The quantum defect of the 1s ns series around a charge 12 with an inner particle of mass 20 and charge −1

In atomic units and in the continuum, with a fixed centre, H = p₁²/40 + p₂²/2 − 12/r₁ − 12/r₂ + 1/r₁₂. Write its levels with L = 0 and even parity as −1440 + εₙ, for n = 1, 2, …, and bound εₙ.

Final and intermediate bounds are rounded outwards (lower ones down, upper ones up), with their coefficients rounded in the safe direction. Gaps come from the printed bounds.

1. Projection. Let P put particle 1 in e^(−240r), at −1440. States orthogonal to P lie above −360 − 72 = −432 even without repulsion. As ⟨r₁²⟩ = 1/19200 ≤ 0.00722², Pr₁₂P ≤ √(r² + 0.00722²)P, with r = r₂. By Cauchy–Schwarz 1/r₁₂ ≥ P(Pr₁₂P)⁻¹P, so the εₙ lie above the s levels of V = −12/r + 1/√(r² + 0.00722²).

2. Tangents. With y = r/0.00722, the repulsion is 0.00722f(y)/r², where f = y²/√(1 + y²). Its slope y(y² + 2)/(1 + y²)^(3/2) rises until y = √2 and then stays above 1, so f lies above its tangents of slope at most 1, whose coefficients are rounded down here. Each gives a Coulomb potential with a 1/r² term, which is solved by lowering ℓ and n by some δ. The rows include the best of six tangents tried.
At y = 8/15, the line 0.836y − 0.196 gives V ≥ −11.164/r − 0.00142/r², δ = 0.5 − √(0.5² − 0.00284) ≤ 0.00285 and ε₁ ≥ −11.164²/(2·0.99715²) ≥ −62.675.
At y = 3/4, the line 0.984y − 0.288 gives V ≥ −11.016/r − 0.00208/r², δ = 0.5 − √(0.5² − 0.00416) ≤ 0.00418 and ε₁ ≥ −11.016²/(2·0.99582²) ≥ −61.187.
At y² = (√5 − 1)/2, the line y − 0.301 gives V ≥ −11/r − 0.00218/r², δ = 0.5 − √(0.5² − 0.00436) ≤ 0.00438 and ε₁ ≥ −11²/(2·0.99562²) ≥ −61.034.

3. Trial states. The cloud of e^(−240r) has the potential 1/r − (240 + 1/r)e^(−480r) < 1/r. So outer orbitals of charge 11 give εₙ ≤ −121/(2n²), by min–max. For e^(−11r) the exponential term takes off a further (11/251)³·(240 + 251) ≥ 0.041, so ε₁ ≤ −121/2 − 0.041 = −60.541.

Result: −61.034 ≤ ε₁ ≤ −60.541. Relative to the fully screened binding energy, 121/2, the gaps are 3.5% (slope 0.836), 1.1% (slope 0.984) and 0.81% (slope 1). Higher up, with the best of these lines each time:
−15.192 ≤ −11²/(2·1.99562²) ≤ ε₂ ≤ −121/8 = −15.125
−6.742 ≤ −11²/(2·2.99562²) ≤ ε₃ ≤ −121/18 ≤ −6.722
−2.4243 ≤ −11²/(2·4.99562²) ≤ ε₅ ≤ −121/50 = −2.42
−0.151317 ≤ −11²/(2·19.99562²) ≤ ε₂₀ ≤ −121/800 = −0.15125
Every member's quantum defect lies between 0 and 0.00438.